Ground state of a quantum graph with one independent loop and 14 Dirichlet ends

The wires are AB, AC, BE, CD, DN, EF, FG, GH, HI, IJ, JK, KL, LM, MN, AO, BO, CO, DO, EO, FO, GO, HO, IO, JO, KO, LO, MO, NO of length 1. On each, the Hamiltonian is −d²/dx². At an end marked O, ψ = 0. At the vertices A to N, ψ is continuous and its outgoing slopes add up to zero. Bound the lowest level λ₁.

Bounds are rounded outwards (lower ones down, upper ones up), and the tabulated energies are rounded up. Gaps come from the printed bounds.

The total length is 28, and every point has two routes to O that share no wire, so rearrangement onto an interval gives λ₁ ≥ π²/784 ≥ 0.0125.

The torsion function w solves −w″ = 1. Its vertex values, named after the vertices, obey Σ(own − neighbour's)/ℓ = Σℓ/2, summed over a vertex's wires, of lengths ℓ:

6A − 2B − 2C = 3
−2A + 6B − 2E = 3
−2A + 6C − 2D = 3
−2C + 6D − 2N = 3
−2B + 6E − 2F = 3
−2E + 6F − 2G = 3
−2F + 6G − 2H = 3
−2G + 6H − 2I = 3
−2H + 6I − 2J = 3
−2I + 6J − 2K = 3
−2J + 6K − 2L = 3
−2K + 6L − 2M = 3
−2L + 6M − 2N = 3
−2D − 2M + 6N = 3

So (A, B, C, D, E, F, G, H, I, J, K, L, M, N) = (3, 3, 3, 3, 3, 3, 3, 3, 3, 3, 3, 3, 3, 3)/2.

wire | ℓ | w, with x from the first end | maximum | ∫w | ∫w²
AB | 1 | 3/2 + x/2 − x²/2 | 13/8 at x = 1/2 | 19/12 | 2.5083
AC | 1 | 3/2 + x/2 − x²/2 | 13/8 at x = 1/2 | 19/12 | 2.5083
BE | 1 | 3/2 + x/2 − x²/2 | 13/8 at x = 1/2 | 19/12 | 2.5083
CD | 1 | 3/2 + x/2 − x²/2 | 13/8 at x = 1/2 | 19/12 | 2.5083
DN | 1 | 3/2 + x/2 − x²/2 | 13/8 at x = 1/2 | 19/12 | 2.5083
EF | 1 | 3/2 + x/2 − x²/2 | 13/8 at x = 1/2 | 19/12 | 2.5083
FG | 1 | 3/2 + x/2 − x²/2 | 13/8 at x = 1/2 | 19/12 | 2.5083
GH | 1 | 3/2 + x/2 − x²/2 | 13/8 at x = 1/2 | 19/12 | 2.5083
HI | 1 | 3/2 + x/2 − x²/2 | 13/8 at x = 1/2 | 19/12 | 2.5083
IJ | 1 | 3/2 + x/2 − x²/2 | 13/8 at x = 1/2 | 19/12 | 2.5083
JK | 1 | 3/2 + x/2 − x²/2 | 13/8 at x = 1/2 | 19/12 | 2.5083
KL | 1 | 3/2 + x/2 − x²/2 | 13/8 at x = 1/2 | 19/12 | 2.5083
LM | 1 | 3/2 + x/2 − x²/2 | 13/8 at x = 1/2 | 19/12 | 2.5083
MN | 1 | 3/2 + x/2 − x²/2 | 13/8 at x = 1/2 | 19/12 | 2.5083
AO | 1 | 3/2 − x − x²/2 | 3/2 at A | 5/6 | 0.8833
BO | 1 | 3/2 − x − x²/2 | 3/2 at B | 5/6 | 0.8833
CO | 1 | 3/2 − x − x²/2 | 3/2 at C | 5/6 | 0.8833
DO | 1 | 3/2 − x − x²/2 | 3/2 at D | 5/6 | 0.8833
EO | 1 | 3/2 − x − x²/2 | 3/2 at E | 5/6 | 0.8833
FO | 1 | 3/2 − x − x²/2 | 3/2 at F | 5/6 | 0.8833
GO | 1 | 3/2 − x − x²/2 | 3/2 at G | 5/6 | 0.8833
HO | 1 | 3/2 − x − x²/2 | 3/2 at H | 5/6 | 0.8833
IO | 1 | 3/2 − x − x²/2 | 3/2 at I | 5/6 | 0.8833
JO | 1 | 3/2 − x − x²/2 | 3/2 at J | 5/6 | 0.8833
KO | 1 | 3/2 − x − x²/2 | 3/2 at K | 5/6 | 0.8833
LO | 1 | 3/2 − x − x²/2 | 3/2 at L | 5/6 | 0.8833
MO | 1 | 3/2 − x − x²/2 | 3/2 at M | 5/6 | 0.8833
NO | 1 | 3/2 − x − x²/2 | 3/2 at N | 5/6 | 0.8833

For a positive function, the least value of −w″/w is a lower bound (Barta), so λ₁ ≥ 1/max w ≥ 0.6153. As a trial state, w gives λ₁ ≤ ∫w/∫w² ≈ 33.83/47.48, at most 0.7126.

Grounding one more vertex (ψ = 0 there) gives a lowest level of at most λ₂. The new torsion function peaks at 1.6206 for A, 1.6206 for B, 1.6206 for C, 1.6206 for D, 1.6206 for E, 1.6206 for F, 1.6206 for G, 1.6206 for H, 1.6206 for I, 1.6206 for J, 1.6206 for K, 1.6206 for L, 1.6206 for M and 1.6206 for N. With A grounded it has B = 521/562, C = 521/562, D = 360/281, E = 360/281, F = 398/281, G = 825/562, H = 418/281, I = 420/281, J = 841/562, K = 420/281, L = 418/281, M = 825/562, N = 398/281 and peaks on IJ and on JK, so Barta gives λ₂ ≥ 0.617.

With more digits, the energy of w is 33.8333/47.4833 ≈ 0.71253, and its variance is 28/47.4833 − 0.71253² ≈ 0.08198. Temple's inequality needs λ₂ above that energy, so 0.617 is of no use with w. Each further step solves −v″ = w and replaces w by v. The table gives its energy and variance, and Temple's bound both with λ₂ ≥ 0.617 and with λ₂ ≥ 0.858, which an exact count of levels proves.

step | upper | variance | lower, with 0.617 | with 0.858 | smaller gap/upper | time so far
1 | 0.71254 | 0.08198 | no bound | 0.1489 | 79% | <1 ms
2 | 0.70742 | 0.00022 | no bound | 0.7059 | 0.21% | 3 ms
3 | 0.7073967 | 1.1×10⁻⁶ | no bound | 0.7073893 | 0.0010% | 6 ms
4 | 0.707396510 | 5.6×10⁻⁹ | no bound | 0.707396472 | 5.4×10⁻⁶% | 8 ms